N–H stretches of 3-aminopropiolonitrile with 2 quanta

In 3-aminopropiolonitrile (SMILES N#CC#CN), take 2 N–H bonds that share their N atom, and no other motion. With Δrᵢ a bond's extension and Morse parameters a = 2.15 Å⁻¹, let xᵢ = aᵢΔrᵢ ∈ ℝ, pᵢ = −i∂/∂xᵢ and yᵢ = 1 − exp(−xᵢ). Masses, angles and B3LYP/def2-SVP force constants, rounded, give in cm⁻¹

H = 82.9(p₁² + p₂²) − 4.82p₁p₂ + 39400(y₁² + y₂²) + 90y₁y₂.

With eigenvalues E₀ ≤ E₁ ≤ … counted by multiplicity, enclose the cluster E₃ to E₅, in which the bonds share 2 quanta. All claims are about this model, not about experiment.

Bounds, including derived ones and the highest Ritz value, are rounded outwards (lower ones down, upper ones up), and the fraction paid for each cross term is rounded up. Percentages come from the printed numbers.

Uncoupled, the Morse levels are 3614.559(v + ½) − 82.9(v + ½)². In products of those states the cluster's diagonal energies are 10305.1 for |20⟩, |02⟩; 10471.1 for |11⟩. Moving one quantum gives elements such as ⟨20|H|11⟩ = −64.0; for harmonic bonds 1 and 2 with a single quantum it would be −2.41·21.80 + 45/21.80 = −50.5, where 21.80 is √(39400/82.9). The eigenvalues of this block are the usual local-mode estimate, and are not bounds.

To count levels, pay for each cross term out of its two squares (2|ab| ≤ a² + b²). That leaves 0.97 of the pᵢ² terms and 0.998 of the yᵢ² terms, so H is at least a sum of Morse oscillators with levels 3556.366(v + ½) − 80.413(v + ½)². It gives E₃ ≥ 10146.4, which is 116 too low. But it has just 6 states with at most 2 quanta, and the lowest of the others, |03⟩, proves E₆ ≥ 13220.3.

That is 2709 above the highest Ritz value in those 6 products, 10510.87, so Temple's inequality, with that Ritz vector's variance, gives E₅ ≥ 10507.21. For the other levels it would divide by spacings inside the cluster. Lehmann's method needs only the outer gap: if (H − λ)(H − 13220.3) is negative on a j-dimensional space, then E_(6−j) > λ. The table gives the distance between Lehmann's and Ritz's bounds before rounding, for three levels and for the widest in the cluster, which is also given relative to the cluster's spread of 247.

quanta in the basis | functions | E₀ | E₃ | E₅ | widest | widest/spread | time
≤ 2 | 6 | 0.027 | 2.9 | 3.6 | 3.6 | 1.5% | 20 ms
≤ 4 | 15 | 0.00021 | 0.56 | 0.30 | 0.56 | 0.23% | 20 ms
≤ 6 | 28 | 3.9×10⁻⁶ | 0.0099 | 0.0050 | 0.0099 | 0.0040% | 20 ms
≤ 8 | 45 | 2.1×10⁻⁷ | 0.00026 | 0.00016 | 0.00026 | 0.00011% | 30 ms

The best enclosures are 3572.75680 ≤ E₀ ≤ 3572.75681 and the following. The last column is the Ritz state's weight on products with all quanta in one bond, uncertified.

level | enclosure | block's eigenvalue | which is | weight
E₃ | [10262.2574, 10262.2577] | 10263.42 | too high | 0.84
E₄ | [10305.9841, 10305.9845] | 10307.21 | too high | 1.00
E₅ | [10509.3225, 10509.3228] | 10510.55 | too high | 0.16

The same calculation encloses the lower clusters. The lowest 2 levels of a cluster span [94.061, 94.062] with 1 quantum and [43.726, 43.728] with 2. So for these N–H bonds the span provably shrinks from 1 to 2 quanta.

Gaps and ratios use the printed bounds unless stated. Intermediate decimals and uncertified values are each rounded from full precision.